Cutting a C₁₄H₁₄ non-Kekulé diradical with one hexagon into fragments: lower bounds in the Hubbard model

The molecule is C₁₄H₁₄, with the SMILES [CH2]C(=C)c1c([CH2])cc(C=C)cc1C=C. Its 14 carbons, numbered in that order, have one π orbital each, and the 14 bonds are 1–2–3, 4–5–6, 7–8–9–10, 11–12–13–14, 2–4, 4–12, 5–7 and 8–11. The Hamiltonian is H = −t Σ hᵢⱼ + U Σ nᵢ↑nᵢ↓, where hᵢⱼ = Σσ (c†ᵢσ cⱼσ + h.c.) hops along a bond. Here t = 1 and U = 4, so energies are in units of t.

We bound E₀, the lowest energy of this finite lattice model with 14 π electrons, using interacting pieces of at most six atoms.

Bounds are rounded outwards (lower ones down, upper ones up, after a tiny safety margin that can shift even round values), unless marked “about”. Gaps and percentages come from the printed numbers.

From above, the best determinant found, with Sᶻ = 1, gives −6.447 and a matrix-product state of bond dimension 200 gives E₀ ≤ −7.802, with a hopping energy of −13.2. For a lower bound, put xᵢ = nᵢ − 1 and qᵢ = xᵢ²/2. Since Σxᵢ = 0, the on-site terms equal 4Σqᵢ. If H is cut into pieces, E₀ is at least the sum of their lowest eigenvalues, each taken over all electron numbers N and spins S (Anderson's bound).

Start with the stars (an atom and its neighbours). A piece that lies inside a larger one is dropped. Each term is shared equally among those of the nine pieces that contain it. Like pieces share a row.

piece | how many | N, S | energy ≥
−(h₁₂ + h₂₃) − (1/2)h₂₄ + 4(q₁ + q₃) + 2q₂ + q₄ | 1 | 4, 1 | −1.630
−(1/2)(h₂₄ + h₄₅ + h₄,₁₂) + 2q₂ + q₄ + q₁₂ + (4/3)q₅ | 2 | 4, 1 | −1.072
−(1/2)(h₄₅ + h₅₇) − h₅₆ + q₄ + (4/3)(q₅ + q₇) + 4q₆ | 1 | 4, 1 | −1.426
−(1/2)(h₅₇ + h₇₈) + (4/3)(q₅ + q₇) + q₈ | 1 | 3, 1/2 | −0.825
−(1/2)(h₇₈ + h₈₉ + h₈,₁₁) + (4/3)(q₇ + q₁₁) + q₈ + 2q₉ | 1 | 4, 1 | −1.043
−(1/2)h₈₉ − h₉,₁₀ + q₈ + 2q₉ + 4q₁₀ | 2 | 3, 1/2 | −1.162
−(1/2)(h₈,₁₁ + h₁₁,₁₂) + q₈ + q₁₂ + (4/3)q₁₁ | 1 | 3, 1/2 | −0.856

So E₀ ≥ −1.630 − 2×1.072 − 1.426 − 0.825 − 1.043 − 2×1.162 − 0.856 = −10.248. The pieces' ground states disagree: ⟨h₅₇⟩ is 0.76 in {4, 5, 6, 7} but 1.17 in {5, 7, 8} (the symmetry-averaged trial state has 0.88), and ⟨q₄⟩ is 0.040 in {1, 2, 3, 4} but 0.173 in {2, 4, 5, 12} (the trial state has 0.122). Moving a little of a term to the piece where it contributes the higher energy raises the sum.

The next table tunes the shares, then adds a free-electron piece that spans the whole graph (its minimum is −Σ|one-electron levels|), and then lets overlapping pieces trade terms Sᵢ·Sⱼ, xᵢxⱼ and longer hops that cancel in the sum. A linking piece is a bond that those rings miss, with its neighbours if that makes at most six.

pieces | how many | atoms in each | equal | tuned | free piece | trades | gap/hopping energy | seconds
bonds | 14 | 2 | −17.54 | −17.31 | −13.21 | −13.21 | 41% | 1.7
stars | 9 | 3–4 | −10.25 | −8.87 | −8.87 | −8.79 | 7.5% | 2.1
connected triples | 19 | 3 | −11.78 | −10.60 | −10.42 | −10.33 | 19% | 3.7
hexagons with linking pieces | 5 | 4–6 | −9.28 | −8.55 | −8.55 | −8.38 | 4.4% | 12
connected sets of four | 29 | 4 | −11.81 | −8.86 | −8.86 | −8.64 | 6.3% | 18
bonds with all their neighbours | 9 | 5–6 | −10.33 | −8.50 | −8.50 | −8.32 | 3.9% | 31

For the bonds with all their neighbours, the three steps remove 72%, 0% and 7% of the equal shares' gap. Without the free piece, the tuned bonds do worse than simply dropping U, which gives about −16.80.

Here is a whole certificate on the bonds with all their neighbours, with the shares from the column “tuned” rounded. A piece's slack is its mean in the trial state less its bound.

piece | copies | N, S | energy ≥ | slack
−(h₁₂ + h₂₃) − 0.95h₂₄ − 0.3(h₄₅ + h₄,₁₂) + 4(q₁ + q₂ + q₃) + 2.8q₄ | 1 | tie, 5 to 7 electrons | −1.986 | 0.122
−0.05(h₂₄ + h₄,₁₂) − 0.15(h₄₅ + h₅₆) − 0.1h₅₇ + 0.55q₄ + 0.7q₅ + 0.65q₆ + 0.1q₇ | 1 | tie, 5 to 7 electrons | −0.269 | 0.034
−0.05(h₄,₁₂ + h₁₁,₁₂) + 0.2q₄ + 0.05q₁₁ + 0.25q₁₂ | 1 | 3, 1/2 | −0.068 | 0.032
−0.55h₄₅ − 0.85h₅₆ − 0.9h₅₇ − 0.25h₇₈ + 0.35q₄ + 3.3q₅ + 3.35q₆ + 2.95q₇ − 0.25q₈ | 1 | 4, 1 or 6, 1 | −1.548 | 0.150
−0.25h₄,₁₂ − 0.1h₈,₁₁ − 0.35h₁₁,₁₂ − 0.15h₁₂,₁₃ + 0.2q₄ − 0.05q₈ + 1.05q₁₁ + 1.4q₁₂ + 0.05q₁₃ | 1 | 5, 1/2 | −0.554 | 0.088
−0.35h₄,₁₂ − 0.4h₁₁,₁₂ − 0.85h₁₂,₁₃ − h₁₃,₁₄ − 0.1q₄ + 0.5q₁₁ + 2.45q₁₂ + 3.95q₁₃ + 4q₁₄ | 1 | 5, 1/2 | −1.677 | 0.101
0.05q₈ | 1 | 1, 1/2 | −0.001 | 0.007
−0.25h₇₈ − 0.7h₈₉ − 0.2h₈,₁₁ − h₉,₁₀ + 0.3q₇ + 1.55q₈ + 3.9q₉ + 4q₁₀ | 1 | 5, 1/2 | −1.377 | 0.053
−0.5h₇₈ − 0.3h₈₉ − 0.7h₈,₁₁ − 0.2h₁₁,₁₂ + 0.65q₇ + 2.7q₈ + 0.1q₉ + 2.4q₁₁ − 0.1q₁₂ | 1 | 5, 1/2 | −1.058 | 0.149

So E₀ ≥ −1.986 − 0.269 − 0.068 − 1.548 − 0.554 − 1.677 − 0.001 − 1.377 − 1.058 = −8.538. The slacks add up to 0.736, which is this certificate's gap, and 20% of that lies in the piece on {4, 5, 6, 7, 8}. The best entry in the table of all the cuts gives −8.32 ≤ E₀ ≤ −7.802.